An acceptor in a spherical valence band without spin–orbit coupling under uniaxial strain

The Luttinger parameters are γ₁ = 1 and γ₂ = γ₃ = 0.4. With spin-1 matrices J, in effective atomic units, H = 1.3p² − 1.2(p·J)² + J_z² − 1/r. Enclose E, the lowest level with F_z = L_z + J_z = 0 and even parity, in the 3D continuum.

Bounds are rounded outwards (lower ones down, upper ones up). Gaps and percentages come from the printed numbers.

The bands' inverse masses are 0.2 and 2.6. At p = 0 the states J_z = 1, 0, −1 have energies 1, 0 and 1, so the lowest edge is E₀ = 0. The kinetic energy is ½p·Gp for a 9×9 matrix G, whose symmetric choice has eigenvalues −1 (×3), 1.4 (×5) and 5. The momenta commute, so 1.2iε_abc J_c can be added to G_ab for free, which makes them 0.2 (×8) and 7.4.

The kinetic energy is at least 0.1p², and the sector's lowest Coulomb level has n = 1, so E ≥ −1/(2·0.2·1²) ≥ −2.500. From above, the trial function e^(−λr) with nℓ, m, spin = 1s, 0, 0 has ⟨H⟩ = 0.5λ² − λ, and λ = 1 gives E ≤ −0.5.

To prove E ≥ ε, show that H − ε has no negative eigenvalue. For a share t of the kinetic energy, write H − ε = [t(p² + λ²)/2 − 1/r] + W. The bracket is diagonal in the Sturmians, which are Coulomb functions with the common exponent λ and ⟨1/r⟩ = 1. Its entries are tλn − 1, with n = radial nodes + ℓ + 1, so only the first few are negative. W is a sum of squares ‖Xψ‖². Projecting each Xψ on a few Sturmians can only lower it, and leaves a finite matrix (Bazley–Fox).

Take t = 0.19, λ = 4.3 and ε = −1.757, so that W = ½p·(G − 0.19)p + diag(1.00045, 0.00045, 1.00045). Drop the last term, which is positive. Let c₁ to c₁₀ be ψ's coefficients on (nℓ, m, spin) = (1s, 0, 0), (2s, 0, 0), (3s, 0, 0), (3d, 1, −1), (3d, 0, 0), (3d, −1, 1), (4s, 0, 0), (4d, 1, −1), (4d, 0, 0), (4d, −1, 1). The bracket is nonnegative on all others, and on these it gives
  −0.183c₁² + 0.634c₂² + 1.451c₃² + 1.451c₄² + 1.451c₅² + 1.451c₆² + 2.268c₇² + 2.268c₈² + 2.268c₉² + 2.268c₁₀².
Projected on n ≤ 3, the term in p·(G − t)p adds
  1.567(c₁ + (√2/3)c₂ − (√3/3)c₃ + (80√2/81)c₄ − 1.613c₅ + (80√2/81)c₆ − (1/3)c₇ + (80√3/243)c₈ − 0.6584c₉ + (80√3/243)c₁₀)²
  + 1.742(c₂ − (√2/2)c₇ + (40√6/81)c₈ − (80√2/81)c₉ + (40√6/81)c₁₀)²
  + 0.06402(c₄ − (80√3/201)c₅ + (40/67)c₆ + (√6/6)c₈ − 0.2814c₉ + (20√6/201)c₁₀)²
  + 0.04634(c₅ − 0.3838c₆ + (√6/6)c₉ − 0.1567c₁₀)²
  + 0.03438(c₆ + (√6/6)c₁₀)²
  + 0.05335(c₈ − (80√3/201)c₉ + (40/67)c₁₀)²
  + 0.03861(c₉ − 0.3838c₁₀)²
  + 0.02865(c₁₀)².
The sum has the diagonal 1.38, 2.72, 1.97, 4.57, 5.60, 4.57, 3.31, 5.39, 6.42, 5.39. Eliminating c₁₀ down to c₁ gives the pivots 5.39, 4.05, 3.04, 2.47, 4.14, 2.74, 1.99, 1.52, 0.993, 0.016. With no negative pivots, E ≥ −1.757.

Now every square is projected on n ≤ N + 1 and ℓ ≤ max ℓ + 1. The upper bound is Rayleigh–Ritz's on n ≤ N, with its own λ, and both are checked in interval arithmetic.
N | max ℓ | functions | λ | t | lower | upper | gap/binding | seconds, given λ
1 | 0 | 1 | 4 | 0.198 | −1.74 | −0.50 | 0.83 | 0.1
2 | 1 | 2 | 4 | 0.198 | −1.59 | −0.50 | 0.73 | 0.1
3 | 2 | 6 | 4 | 0.19 | −1.530 | −1.39 | 0.093 | 0.1
5 | 4 | 17 | 4 | 0.188 | −1.510 | −1.474 | 0.024 | 0.2
7 | 5 | 31 | 4 | 0.187 | −1.5039 | −1.4923 | 0.0077 | 0.2
10 | 6 | 64 | 4 | 0.187 | −1.5010 | −1.4965 | 0.0030 | 0.2
14 | 7 | 104 | 4 | 0.187 | −1.49966 | −1.49824 | 9.5e-4 | 0.3
20 | 8 | 200 | 4 | 0.187 | −1.49909 | −1.49863 | 3.1e-4 | 0.4
28 | 10 | 358 | 4 | 0.187 | −1.49887 | −1.498706 | 1.1e-4 | 1
40 | 13 | 634 | 4 | 0.187 | −1.498778 | −1.498723 | 3.7e-5 | 3
The binding energy obeys 1.498723 ≤ −E ≤ 1.498778, and relative gaps use its lower end. The earlier lower bounds fall short of the best upper one by 67% (heaviest mass) and 17% (the worked projection).

Keeping only the lowest angular momenta, at N = 20 and the same λ, with t searched afresh:
max ℓ | its weight in ψ at N = 40 (uncertified) | lower | upper
0 | 0.7860 | −1.63 | −0.4
2 | 0.2122 | −1.5002 | −1.4913
4 | 0.0017 | −1.49909 | −1.49858
6 | 1.1e-5 | −1.49909 | −1.49863

The best Ritz function's moments (uncertified), with the first trial's in brackets, are ⟨1/r⟩ ≈ 3.19 (1.00), ⟨r⟩ ≈ 0.527 (1.50), ⟨p²⟩ ≈ 14.6 (1.00) and ⟨J_z²⟩ ≈ 0.0970 (0).

Other levels, bounded the same way:
sector | level | lower | upper | level − E ≥ | ≤
F_z = 1, even | 1 | −0.7177 | −0.7171 | 0.7810 | 0.7817
F_z = 1, odd | 1 | −0.4565 | −0.4564 | 1.0422 | 1.0424
F_z = 0, odd | 1 | −0.1769 | −0.1768 | 1.3218 | 1.3220

Varying the coefficient of J_z²:
coefficient of J_z² | binding at least | at most
0 | 1.6141 | 1.6144
0.5 | 1.5513 | 1.5516
1 | 1.4987 | 1.4988
2 | 1.4149 | 1.4152
4 | 1.3006 | 1.3009